Ground-state bootstrap of an anharmonic well in a magnetic field

A spinless particle of unit mass and charge moves in ℝ², with ħ = 1, in a uniform field B = 0.5 across the plane. H = ½(p − A)² + V, with A = ½B(−y, x) and
  V = 2x² + 0.1x⁴ − 0.5y² + y⁴ + 0.5x²y² + 0.1y.
Bound the ground energy E₀ on both sides.

Bounds, including those on V and trial energies, are rounded outwards (lower ones down, upper ones up). Widths, growth factors and percentages come from the printed numbers, and keep two significant digits.

Expanded,
  H = 0.5p_x² + 0.5p_y² − 0.25xp_y + 0.25yp_x + 0.1x⁴ + 0.5x²y² + y⁴ + 2.03125x² − 0.46875y² + 0.1y.
Means are averaged over the symmetry x → −x with complex conjugation. The equations of motion are
  i[H, x] = p_x + 0.25y
  i[H, y] = p_y − 0.25x
  i[H, p_x] = 0.25p_y − 0.4x³ − xy² − 4.0625x
  i[H, p_y] = −0.25p_x − x²y − 4y³ + 0.9375y − 0.1
and stationarity gives
  O = x: ⟨p_x⟩ + 0.25⟨y⟩ = 0
  O = p_y: (−20⟨p_x⟩ − 80⟨x²y⟩ − 320⟨y³⟩ + 75⟨y⟩ − 8)/80 = 0
  O = xy: ⟨xp_y⟩ + ⟨yp_x⟩ − 0.25⟨x²⟩ + 0.25⟨y²⟩ = 0
  O = xp_x: (80⟨p_x²⟩ + 20⟨xp_y⟩ + 20⟨yp_x⟩ − 32⟨x⁴⟩ − 80⟨x²y²⟩ − 325⟨x²⟩)/80 = 0
  O = yp_y: (80⟨p_y²⟩ − 20⟨xp_y⟩ − 20⟨yp_x⟩ − 80⟨x²y²⟩ − 320⟨y⁴⟩ + 75⟨y²⟩ − 8⟨y⟩)/80 = 0
No operator lowers the ground energy, so ⟨O†[H, O]⟩ ≥ 0:
  O = x − iy: −⟨xp_y⟩ + ⟨yp_x⟩ + 0.25⟨x²⟩ + 0.25⟨y²⟩ + 1 ≥ 0
  O = p_x + ip_y: (−20⟨p_x²⟩ − 20⟨p_y²⟩ + 32⟨x³p_y⟩ − 80⟨x²yp_x⟩ + 80⟨xy²p_y⟩ − 320⟨y³p_x⟩ + 325⟨xp_y⟩ + 75⟨yp_x⟩ − 8⟨p_x⟩ + 88⟨x²⟩ + 520⟨y²⟩ + 125)/80 ≥ 0
  O = p_x − ip_y: (20⟨p_x²⟩ + 20⟨p_y²⟩ − 32⟨x³p_y⟩ + 80⟨x²yp_x⟩ − 80⟨xy²p_y⟩ + 320⟨y³p_x⟩ − 325⟨xp_y⟩ − 75⟨yp_x⟩ + 8⟨p_x⟩ + 88⟨x²⟩ + 520⟨y²⟩ + 125)/80 ≥ 0
  O = p_x − ix: (−160⟨p_x²⟩ + 40⟨xp_y⟩ − 40⟨yp_x⟩ − 64⟨x⁴⟩ − 160⟨x²y²⟩ − 554⟨x²⟩ + 80⟨y²⟩ + 405)/160 ≥ 0
  O = p_y − iy: (−160⟨p_y²⟩ + 40⟨xp_y⟩ − 40⟨yp_x⟩ − 160⟨x²y²⟩ − 640⟨y⁴⟩ + 80⟨x²⟩ + 1110⟨y²⟩ − 16⟨y⟩ + 5)/160 ≥ 0
Products of x and p are Weyl-ordered.

The lowest Landau level and V ≥ −0.115, which a sum of squares proves, give E₀ ≥ 0.135. With mixed moments, H equals 1.31 + v†Gv, where the positive pivots of G's Gaussian elimination show that it is a sum of squares:
  v = (ip_y, p_x, y², x², y, ix, 1), G = [0.5, 0.077, −0.039, −0.0096, 0.538, −0.125, 0.031; 0.077, 0.5, 0, 0, 0.125, −1.07, 0; −0.039, 0, 1, 0.25, 0, −0.003, −0.528; −0.0096, 0, 0.25, 0.1, 0, −0.001, −0.141; 0.538, 0.125, 0, 0, 0.58725, −0.225, 0.011; −0.125, −1.07, −0.003, −0.001, −0.225, 2.31325, 0.003; 0.031, 0, −0.528, −0.141, 0.011, 0.003, 0.298], pivots ≈ 0.50, 0.49, 1.0, 0.037, 0.0030, 0.020, 0.017
So E₀ ≥ 1.31.

By themselves, squares O†O with O above weight 2 add nothing, since their leading terms can't cancel. They count in the rows that impose both ⟨O†O⟩ ≥ 0 and ⟨O†[H, O]⟩ ≥ 0. The weights are 1 for x and y and 2 for each momentum. The table has the least and greatest ⟨H⟩ that the constraints allow, for all O up to a weight, from exactly checked semidefinite duals. The width between them is relative to E₀ − min V ≈ 1.70.

constraints | free moments | lower | upper | width | seconds
squares only | 16 | 1.33 | none | — | 0.02
both, weight 2 | 13 | 1.33 | 1.94 | 0.36 | 0.04
both, weight 3 | 27 | 1.5819 | 1.619 | 0.022 | 0.1
both, weight 4 | 43 | 1.585140 | 1.58538 | 1.4×10⁻⁴ | 0.5
both, weight 5 | 70 | 1.58515202 | 1.58515219 | 1.0×10⁻⁷ | 2

A trial state with 46 oscillator states a mode gives E₀ ≤ 1.58515206. With constraints left out at weight 4, each bound's distance from the opposite end of the best interval, [1.58515202, 1.58515206], grows by the factor in brackets:

restriction | lower | upper
momenta appear in no product | 1.5783 (×570) | 1.94 (×1600)
no product of two momenta | 1.58501 (×12) | 1.58557 (×1.8)
no O above weight 2 mixes variables | 1.58436 (×66) | 1.5891 (×17)
⟨O†[H, O]⟩ ≥ 0 only to weight 3, stationarity kept | 1.5819 (×270) | 1.619 (×150)
⟨O†O⟩ only to weight 3 | 1.5835 (×140) | 1.596 (×48)

With ⟨H⟩ at most the trial state's energy, the constraints bound other means, beside uncertified values.

mean of | certified at weight 4 | an optimum with squares only
L = xp_y − yp_x | [0.003937, 0.003961] | 0.020
x² + y² | [0.54813, 0.54827] | 0.70
y | [−0.04092, −0.04079] | −0.021
x² − y² | [−0.08523, −0.08507] | −0.24
(x² + y²)² | [0.56666, 0.56677] | 0.49

The trial states (x + iy)ᵐ exp(−(x² + y²)/4v) have energies
  m = 0: 0.25/v + 1.5625v + 3.8v² ≤ 1.625 at v = 0.26
  m = 1: 0.5/v − 0.25 + 3.125v + 11.4v² ≤ 3.240 at v = 0.24
At B = 0, weight 4 and a trial state put the ground energy in [1.568436, 1.568454], so the diamagnetic shift is in [0.0166980, 0.0167161]. Keeping the zero-field state adds B²⟨x² + y²⟩/8 ≈ 0.017248, which is 3.2% above the shift's upper bound. In other fields, at weight 4:

B | E₀ | ⟨xp_y − yp_x⟩
0.25 | [1.57262, 1.57300] | [0.0019, 0.0020]
0.75 | [1.60584, 1.60600] | [0.0059, 0.0061]
1 | [1.634519, 1.634611] | [0.0080, 0.0082]